Choosing N-representability conditions beyond P, Q and G: the valence electrons of MgC⁺ at 2.50 Å

MgC⁺, with its nuclei 2.50 Å apart along z. We keep 5 electrons in 8 localized ROHF/cc-pVDZ orbitals of the doublet, and freeze the other 12. Filled in the mean field: 1 = s(C), 2 = σ(Mg–C). Half filled: 3 = px(C). Empty: 4 = py(Mg), 5 = sp(Mg), 6 = px(Mg), 7 = σ*(Mg–C), 8 = py(C).

H = Σ h_pq E_pq + ½ Σ (pq|rs)(E_pq E_rs − δ_qr E_ps), where E_pq = a_p†a_q + b_p†b_q, and a and b annihilate up and down electrons. Our bounds are for this finite model, defined by these rounded integrals, with h_pq = h_qp, (pq|rs) = (qp|rs) = (rs|pq) and all others zero. Repulsion integrals under 8 were replaced by their mean field. All energies are in millihartree.
h11 = −2640, h22 = −1981, h33 = −2335, h44 = −1091, h55 = −1062, h66 = −1107, h77 = −1870, h88 = −2367, h12 = −205, h15 = −145, h17 = 21, h25 = 142, h27 = 490, h36 = 118, h48 = −43, h57 = 11
(11|11) = 590, (11|22) = 361, (11|33) = 555, (11|44) = 170, (11|55) = 172, (11|66) = 179, (11|77) = 414, (11|88) = 572, (22|22) = 377, (22|33) = 368, (22|44) = 234, (22|55) = 228, (22|66) = 236, (22|77) = 358, (22|88) = 370, (33|33) = 582, (33|44) = 176, (33|55) = 177, (33|66) = 188, (33|77) = 406, (33|88) = 538, (44|44) = 256, (44|55) = 230, (44|66) = 226, (44|77) = 216, (44|88) = 177, (55|55) = 278, (55|66) = 229, (55|77) = 208, (55|88) = 177, (66|66) = 254, (66|77) = 220, (66|88) = 182, (77|77) = 377, (77|88) = 414, (88|88) = 617
(12|12) = 41, (13|13) = 110, (15|15) = 11, (17|17) = 62, (18|18) = 116, (23|23) = 20, (24|24) = 27, (25|25) = 27, (26|26) = 26, (27|27) = 110, (28|28) = 17, (36|36) = 10, (37|37) = 19, (38|38) = 30, (45|45) = 17, (46|46) = 15, (47|47) = 27, (56|56) = 17, (57|57) = 13, (67|67) = 28, (78|78) = 20
(11|15) = 60, (11|17) = 32, (11|25) = −35, (11|27) = −165, (11|36) = −54, (11|57) = −22, (22|12) = 44, (22|15) = 19, (22|17) = −38, (22|25) = −37, (22|27) = −62, (22|36) = −14, (22|57) = −22, (33|12) = 31, (33|15) = 54, (33|25) = −35, (33|27) = −153, (33|36) = −55, (33|57) = −28, (44|17) = −21, (44|27) = 37, (55|15) = −10, (55|17) = −20, (55|25) = 21, (55|27) = 28, (55|57) = 18, (66|17) = −20, (66|27) = 33, (66|36) = 8, (77|12) = 31, (77|15) = 31, (77|17) = −22, (77|25) = −26, (77|27) = −97, (77|36) = −26, (77|57) = −20, (88|12) = 29, (88|15) = 57, (88|25) = −35, (88|27) = −161, (88|36) = −50, (88|57) = −28
(12|17) = −47, (12|27) = −18, (12|57) = −11, (13|16) = −18, (13|23) = 20, (13|35) = 11, (13|37) = −10, (13|67) = 8, (15|27) = −27, (15|36) = −9, (17|57) = 9, (18|24) = 10, (18|28) = 17, (18|58) = 13, (18|78) = −10, (23|37) = −16, (23|67) = 10, (24|47) = 27, (25|27) = 9, (25|57) = 15, (26|67) = 26, (27|36) = 27, (27|57) = 14, (28|78) = −17

How cheaply can we bound the energy E of the lowest doublet to within 0.7? The variational 2-RDM (two-electron reduced density matrix) lower bound, or bootstrap, is a semidefinite program. Its unknowns are the one- and two-body moments (expectation values), and it minimizes ⟨H⟩ under conditions that the true state meets. The moments that it finds, the minimizer, need not be those of any state. They can be taken real, and averaged over spin rotations and the changes of orbitals' signs that leave H unchanged. For an open shell, averaging over rotations makes the program smaller but the bound weaker. We start with the sum rules ⟨N⟩ = 5, ⟨E_pq N⟩ = 5⟨E_pq⟩ and ⟨S²⟩ = ¾, and with ⟨O†O⟩ ≥ 0 for every O that removes two electrons (the P condition), adds two (Q) or moves one (G). At each step we try further conditions, going on to larger ones, up to a limit, if none gains much. We shortlist them by their results, and from that list keep the cheapest that meets the target, or else the cheapest that gains at least three quarters as much as the best.

For orbital 1, say, α1 = a1†a1, β1 = b1†b1, α1′ = 1 − α1, n1 = E11, m1 = 2 − n1, q1 = n1 − 1, S1 is its spin, and z1 and s1 project on zero and single occupation. A configuration lists the number of electrons in each orbital. The upper bound comes from a trial state, here the lowest doublet eigenvector, at −7607.44. Its main configurations, with their weights rounded down, are 22000001 73.9%, 20000021 5.6%, 21000011 4.3%, 21001001 3.0%, 20001011 2.4%, 22010000 2.2%. Numbers are computed in floating point unless they are called proved. Proved bounds are rounded outwards. Unproved energies and gains can be off by 1 in their last digit, as we round them so that they add up. Working uses the printed numbers, an expectation value given without working uses the unrounded moments, and a 0 may be a small number rounded.

Step 1. P, Q and G give −7631.08, which leaves a gap of 23.64. We show a few of the moments, rounded, in units of 10⁻³. We mostly pick ones that differ a lot from the trial state's, or that a test below depends on.
moment | meaning | trial state | minimizer
n3 | electrons in px(C) | 42 | 470
q8 | excess electrons in py(C) | −26 | −351
s8 | py(C) singly occupied | 973 | 628
z1 | s(C) empty | 26 | 66
S1·S8 | spin correlation of s(C) and py(C) | 8 | 33
E72 | an electron from σ(Mg–C) to σ*(Mg–C) | −35 | −27
E81² | a pair from s(C) to py(C) | −6 | −185
Against the trial state, the minimizer changes the terms of H that move no electrons by +29.6. Among the others, it saves most on moving a pair from s(C) to py(C) (−20.7), then an electron from σ(Mg–C) to σ*(Mg–C) (−15.5).

Erdahl's T1 condition is ⟨O†O + OO†⟩ ≥ 0 for any sum O of products of three annihilators. The three-body terms cancel. T2 is like T1, but for products of a creator followed by two annihilators. The negative eigenvalues of the whole T1 matrix, over spin orbitals, add up to −348 in those units, with most weight on products of the orbitals 138 (12%), 178 (10%), 137 (7%) and 133 (7%). Those of T2 add up to −1760, led by 2†27 (6%), 7†27 (5%), 1†12 (4%) and 1†17 (4%).

To find the numbered tests, we scan thousands of simple inequalities at the minimizer, and pick a few that it breaks, favouring short ones with a large estimated gain.

(1) W = S1·S2 − 3 S1·S8 vanishes unless s(C) has an unpaired electron. If only orbital 2 has one too, W ≥ −¾, and if only 8 has, W ≥ −¾. If both have, W is −½ in the quartet and ½ ± ½√13 in the doublets. So, rounding down, W ≥ −(11/8) s1.
⟨(11/8) s1 + S1·S2 − 3 S1·S8⟩ = (11/8)(60) + (−20) − 3(33) = −36.5, which is impossible. The trial state gives 24.

(2) The spin of py(C) can couple to s(C) only while that holds one electron, and S1·S8 is −¾ in a singlet and ¼ in a triplet. So S1·S8 ≤ ¼ s1.
⟨¼ s1 − S1·S8⟩ = ¼(60) − 33 = −18, which is impossible. The trial state gives 3.9.

Braces limit O to some orbitals. Doublet or quartet limits O to that spin. We can ask that a few orbitals have a positive reduced density matrix, with only the electron numbers and spins that the other orbitals can complete. Its higher moments are new unknowns, shared with any other condition on those orbitals. A triangle inequality says that the probabilities of an occupation pattern on three spin orbitals and of its opposite have a nonnegative sum. The Brillouin conditions are ⟨[H, E_pq]⟩ = 0, which holds in any eigenstate.
A condition's cost is its number of Lagrange multipliers: one for an equation or inequality, and r(r + 1)/2 for each spin block with r rows, which makes 6304 for P, Q and G. Its least eigenvalue is that of its matrix at the current minimizer, in the moments' units, with a row for each distinct product of operators. Its gain is the rise in the bound when we add it and solve again. A density matrix has a row for each allowed state. Higher moments are chosen to make the least eigenvalue as large as possible, even where kept conditions share them.
To search for good orbitals for a type of condition, we estimate the gains of many choices, solve with up to three of the most promising, and list the best. Other candidates may just take the orbitals of a numbered test. In all we solve with 13 conditions, and list 10.
condition | cost | least eigenvalue | gain
density matrix of {1,8} | 15 | −9.2 | 1.67
Brillouin conditions | 28 | – | 0.00
(2) for every choice of orbitals | 56 | – | 1.61
density matrix of {1,2,8} | 104 | −2.5 | 3.13
doublet T1 on {1,2,3,8} | 210 | −22 | 2.12
T1 on {1,2,3,8} | 220 | −22 | 2.12
quartet T2 on {1,2,5,7} | 300 | −25 | 4.44
density matrices of {1,2,3}, {1,2,7}, {1,2,8} and {1,5,8} | 416 | −2.9 | 9.59
T1 on {1,2,3,6,8} | 875 | −22 | 2.34
all triangle inequalities | 1120 | −2.2 | 0.01
Nothing comes from the Brillouin conditions, since P, Q and G are the same in any orbitals, so that no rotation of the minimizer can lower its energy. We keep the density matrices of {1,2,3}, {1,2,7}, {1,2,8} and {1,5,8}, and the gap falls to 14.05.

Step 2.
moment | meaning | trial state | minimizer
n3 | electrons in px(C) | 42 | 398
s8 | py(C) singly occupied | 973 | 646
S1·S5 | spin correlation of s(C) and sp(Mg) | −10 | −21
S3·S5 | spin correlation of px(C) and sp(Mg) | 0 | −25
E81² | a pair from s(C) to py(C) | −6 | −124

The negative eigenvalues of T1 add up to −106, led by 138 (18%), 137 (9%), 127 (7%) and 115 (7%). Those of T2 add up to −1014, led by 7†27 (6%), 7†78 (3%), 1†12 (3%) and 7†25 (3%).

(3) While sp(Mg) holds one electron, the other orbitals have spin 0 or 1, to make ½ in all. Then S5·S = ½(S² + S5² − (S − S5)²) is ¾ or −¼. So S5·S ≥ −¼ s5.
⟨S5·S⟩ = ⟨¾ s5 + S1·S5 + S2·S5 + S3·S5 + S4·S5 + S5·S6 + S5·S7 + S5·S8⟩ = ¾(94) + (−21) + (−6) + (−25) + 0 + 0 + (−33) + (−39) = −53.5
⟨¼ s5 + S5·S⟩ = ¼(94) + (−53.5) = −30, which is impossible. The trial state gives 7.2. Mixing in 30/37.2 ≈ 81% of the trial state would repair it, so alone it can close at most that much of the gap.

Three sets in braces give the orbitals for each of O's three factors.
We solve with 11 conditions, and list 7.
condition | cost | least eigenvalue | gain
(3) alone | 1 | – | 0.32
(3) for every choice of orbitals | 8 | – | 0.32
quartet T2 on {1,2,5,7} | 300 | −6.6 | 1.10
density matrices of {1,2,5}, {1,5,7}, {2,7,8} and {3,6,8} | 416 | −0.79 | 1.31
doublet T1 on {1,3}{1,8}{2,4,5,6,7,8} | 820 | −12 | 0.57
density matrix of {1,2,5,7} | 847 | −0.32 | 3.51
T1 on {1,2,3,6,8} | 875 | −9.6 | 0.44
We keep the density matrix of {1,2,5,7}, and the gap falls to 10.54.

Step 3. The unit is now 10⁻⁴.
moment | meaning | trial state | minimizer
n3 | electrons in px(C) | 424 | 3780
s8 | py(C) singly occupied | 9728 | 6497
n3q8 | electrons in px(C) times excess electrons in py(C) | −12 | −3164
S3·S8 | spin correlation of px(C) and py(C) | 0 | 154
E81² | a pair from s(C) to py(C) | −62 | −1190

The negative eigenvalues of T1 add up to −658, led by 138 (22%), 178 (11%), 137 (9%) and 278 (7%). Those of T2 add up to −6902, led by 2†27 (7%), 7†27 (5%), 2†28 (3%) and 1†18 (3%).

(4) This tests the amplitude for moving an electron from s(C) to σ(Mg–C) with the T1 operators u = a1a3b8, v = a1b3a8, w = a2a3b8 and x = a2b3a8, writing (u,v) for ⟨u†v + vu†⟩.
(u,u) = ⟨α1α3β8 + α1′α3′β8′⟩ = ⟨¼ m1 + ¼ n3 − ¼ m1n3 − ¼ m1q8 + ¼ n3q8 + ⅓ S1·S3 − ⅓ S1·S8 − ⅓ S3·S8⟩ = 144
(v,v) = ⟨α1β3α8 + α1′β3′α8′⟩ = ⟨¼ m1 + ¼ n3 − ¼ m1n3 − ¼ m1q8 + ¼ n3q8 − ⅓ S1·S3 + ⅓ S1·S8 − ⅓ S3·S8⟩ = 167
(w,w) = ⟨α2α3β8 + α2′α3′β8′⟩ = ⟨¼ m2 + ¼ n3 − ¼ m2n3 − ¼ m2q8 + ¼ n3q8 + ⅓ S2·S3 − ⅓ S2·S8 − ⅓ S3·S8⟩ = 759
(x,x) = ⟨α2β3α8 + α2′β3′α8′⟩ = ⟨¼ m2 + ¼ n3 − ¼ m2n3 − ¼ m2q8 + ¼ n3q8 − ⅓ S2·S3 + ⅓ S2·S8 − ⅓ S3·S8⟩ = 728
(u,v) = ⟨−a3†b8†b3a8⟩ = ⟨⅔ S3·S8⟩ = 103
(u,w) = ⟨−a2†a1 + a2†a1α3 + a2†a1β8⟩ = ⟨−⅙ E21 + ⅙ E21n3 + ⅓ E21q8 − ⅙ E31E23 + ⅙ E81E28⟩ = −272
(u,x) = 0
(v,w) = 0
(v,x) = ⟨−a2†a1 + a2†a1β3 + a2†a1α8⟩ = ⟨−⅓ E21 + ⅓ E21n3 + ⅙ E21q8 + ⅙ E31E23 − ⅙ E81E28⟩ = −301
(w,x) = ⟨−a3†b8†b3a8⟩ = ⟨⅔ S3·S8⟩ = 103
For O = 2u − 2v + w − x, (O,O) = 4(144) + 4(167) + 759 + 728 − 8(103) + 4(−272) − 4(0) − 4(0) + 4(−301) − 2(103) = −591, which is impossible. The trial state gives 464.

T2′ extends T2 by letting each of its two squares add its own single annihilators, on any of the same orbitals, to O.
We solve with 28 conditions, and list 12. From a long list like this one we also drop some at random, but never the best of all.
condition | cost | least eigenvalue | gain
doublet T1 on {8}{3,6}{1,2,5,7} | 136 | −85 | 0.35
density matrices of {1,2,5}, {1,5,7}, {2,7,8} and {3,6,8} | 416 | −11 | 0.41
density matrix of {1,2,3,8} | 847 | −2.6 | 1.53
density matrix of {1,2,7,8} | 847 | −5.0 | 1.43
T1 on {3,6}{1,2,8}{1,2,5,7} | 991 | −85 | 0.43
density matrices of {1,2,7,8} and {2,3,7,8} | 1694 | −5.4 | 2.38
T1 on {1,2,3,5,7,8} | 2695 | −81 | 0.67
T2′ on {1,2,7,8} | 2928 | −116 | 0.30
T1 on {1,2,3,5,6,7,8} | 6958 | −85 | 1.13
doublet T1 on {3,4,6,8}{1,2,3,5,7,8}{1,2,3,5,7,8} | 7503 | −88 | 0.83
all of T1 | 15792 | −88 | 1.32
quartet T2 on {1,2,3,5,6,7,8}†{1,2,5,6,7,8}{2,3,4,5,6,7,8} | 17955 | −225 | 2.11
We keep the density matrices of {1,2,7,8} and {2,3,7,8}, and the gap falls to 8.16.

Step 4.
moment | meaning | trial state | minimizer
n3 | electrons in px(C) | 424 | 4408
q8 | excess electrons in py(C) | −256 | −4039
s8 | py(C) singly occupied | 9728 | 5703
E72 | an electron from σ(Mg–C) to σ*(Mg–C) | −347 | −386
E81² | a pair from s(C) to py(C) | −62 | −1397
Against the trial state, the minimizer changes the terms of H that move no electrons by +12.1. Among the others, it saves most on moving a pair from s(C) to py(C) (−15.5).

The negative eigenvalues of T1 add up to −394, led by 138 (40%), 116 (12%), 115 (9%) and 238 (5%). Those of T2 add up to −3349, led by 1†13 (4%), 1†12 (4%), 7†16 (3%) and 6†16 (3%).

We solve with 5 conditions, and list 4.
condition | cost | least eigenvalue | gain
Brillouin conditions | 28 | – | 0.03
density matrix of {1,2,3,7} | 847 | −1.2 | 1.30
all of T1 | 15792 | −93 | 1.10
T2 on {1,2,3,5,6,7} | 27531 | −97 | 1.20
We keep the density matrix of {1,2,3,7}, and the gap falls to 6.86.

Step 5.
moment | meaning | trial state | minimizer
n3 | electrons in px(C) | 424 | 3757
q8 | excess electrons in py(C) | −256 | −3485
s8 | py(C) singly occupied | 9728 | 6288
E72 | an electron from σ(Mg–C) to σ*(Mg–C) | −347 | −389
E81² | a pair from s(C) to py(C) | −62 | −1193

The negative eigenvalues of T1 add up to −290, led by 138 (30%), 116 (15%), 115 (11%) and 126 (6%). Those of T2 add up to −2513, led by 6†16 (5%), 6†36 (4%), 1†18 (4%) and 1†12 (3%).

We solve with 6 conditions, and list 5.
condition | cost | least eigenvalue | gain
Brillouin conditions | 28 | – | 0.01
density matrix of {1,3,4,8} | 847 | −2.2 | 0.72
all triangle inequalities | 1120 | 11 | 0.00
doublet T1 | 14196 | −52 | 0.77
quartet T2 | 25200 | −24 | 0.74
We keep the density matrix of {1,3,4,8}, and the gap falls to 6.14.

In one more step we solve with 5 conditions, but the one that we would keep narrows the gap by only 9%. We stop without it.

These five additions cost 4651, and fall short of the target. Leaving out each addition in turn would lose 0.04, 2.37, 2.76, 1.22 and 0.72. For comparison, P, Q and G would leave 16.68 with all of T1 at a cost of 15792, or 2.18 with all of T2′ at a cost of 164856.

For the member of the multiplet with Sz = S, which S₊ annihilates, instead of the average over rotations, P, Q and G alone would cost 18200 and leave an energy gap of 12.27.

For the conditions that we kept, the Lagrange multipliers write H as a constant plus terms with nonnegative expectation values (a sum-of-squares certificate, too long to print). Rounding them and the trial state, checking in exact arithmetic and rounding the result outwards proves −7613.59 ≤ E ≤ −7607.44.
Evaluating the certificate in the trial state shows where the remaining gap is, rounded so as to add up: 1.13 in P, 0.40 in Q, 3.20 in G, 0.18 in the density matrices of {1,2,3}, {1,2,7}, {1,2,8} and {1,5,8}, 0.45 in the density matrix of {1,2,5,7}, 0.36 in the density matrices of {1,2,7,8} and {2,3,7,8}, 0.29 in the density matrix of {1,2,3,7} and 0.13 in the density matrix of {1,3,4,8}.